Temple and Schur bounds for Cr₂V₂ as an open chain of 4

Sites 1, 4 are Cr³⁺ (s = 3/2); sites 2, 3 are V⁴⁺ (s = 1/2). H = Σ J Sᵢ·Sⱼ over 3 bonds (model values, cm⁻¹):
J = 60 on 2–3
J = 34 on 3–4
J = 30 on 1–2
Bound E(S), the lowest energy of total spin S, and find the ground state's spin.

Bounds are rounded outwards (lower ones down, upper ones up), and the squared elements w and the terms of Schur's sum are rounded up. Errors and differences come from the printed numbers.

With S(…) summing spins, H is H₀ = 30 S₁·S₂ + 34 S₃·S₄ plus V = 60 S₂·S₃. If S(1,2) and S(3,4) have spins a and b, H₀ has Kambe's levels ε = 15 a(a+1) + 17 b(b+1) − 144. Also 60 S₂·S₃ ≥ −60×(1/2)×(1/2 + 1) = −45.

By Weyl, a sector's nth level is at least its nth ε − 45; ρ is this bound for n = 2. Its first Kambe state has ⟨H⟩ = η ≥ E, where each bond of V adds J × projection factors × the dot product of the groups it joins. V's squared elements w to other states follow from 6j symbols, and only nonzero ones are listed. Temple gives E ≥ η − Σw/(ρ − η) if η < ρ. The Schur complement gives E ≥ L if L < ρ and Σ w/(ε − 45 − L) ≤ η − L.

S = 1, 4 multiplets: (a, b) = (1, 1) at ε = −80, (2, 1) at −20, (1, 2) at −12, (2, 2) at 48.
  η = −80 + 60×(−1/4)×(−1/4)×(−1) = −83.75, and ρ = −65.
  To (2, 1) at −20: w = 60²×5/256 < 70.313
  To (1, 2) at −12: w = 60²×5/256 < 70.313
  To (2, 2) at 48: w = 60²×45/256 < 632.82
  Temple: E ≥ −83.75 − 773.446/18.75 ≥ −125.01.
  Schur: L = −94.5 works, as 70.313/29.5 + 70.313/37.5 + 632.82/97.5 ≤ 2.3835 + 1.8751 + 6.4905 = 10.7491 ≤ 10.75.

S = 0, 2 multiplets: (a, b) = (1, 1) at ε = −80, (2, 2) at 48.
  η = −80 + 60×(−1/4)×(−1/4)×(−2) = −87.5, and ρ = 3.
  To (2, 2) at 48: w = 60²×15/64 = 843.75
  Temple: E ≥ −87.5 − 843.75/90.5 ≥ −96.83.
  Schur: L = −96.03 works, as 843.75/99.03 ≤ 8.521 ≤ 8.53.

S = 2, 4 multiplets: (a, b) = (1, 1) at ε = −80, (2, 1) at −20, (1, 2) at −12, (2, 2) at 48.
  η = −80 + 60×(−1/4)×(−1/4) = −76.25, and ρ = −65.
  To (2, 1) at −20: w = 60²×9/256 < 126.6
  To (1, 2) at −12: w = 60²×9/256 < 126.6
  To (2, 2) at 48: w = 60²×21/256 < 295.4
  Temple: E ≥ −76.25 − 548.6/11.25 ≥ −125.02.
  Schur: L = −88.78 works, as 126.6/23.78 + 126.6/31.78 + 295.4/91.78 ≤ 5.324 + 3.984 + 3.219 = 12.527 ≤ 12.53.

Diagonalization certifies −91.815 ≤ E(1) ≤ −91.814. Errors from that upper end, relative to η − E ≈ −83.75 + 91.814 = 8.064, with Schur and Ritz keeping the lowest Kambe states exactly:
  Weyl: ≥ −125 (412%)
  Temple: ≥ −125.01 (412%)
  1 state: ≥ −94.5 (33%), ≤ −83.75 (100%)
  2 states: ≥ −93.95 (26%), ≤ −84.67 (89%)
  3 states: ≥ −93.44 (20%), ≤ −85.57 (77%)
With the true second level, about −11.013, in place of ρ, Temple's formula would give −83.75 − 773.446/72.737 ≈ −94.38, an error of 32%.

For other spins Weyl gives E(3) ≥ −65 from (2, 1), E(4) ≥ 3 from (2, 2). That leaves S = 0 and 1 open. With every sector diagonalized, E(0) ≤ −94.529 and any other spin has E ≥ −91.815, so 0 is lowest, by at least 2.714 cm⁻¹.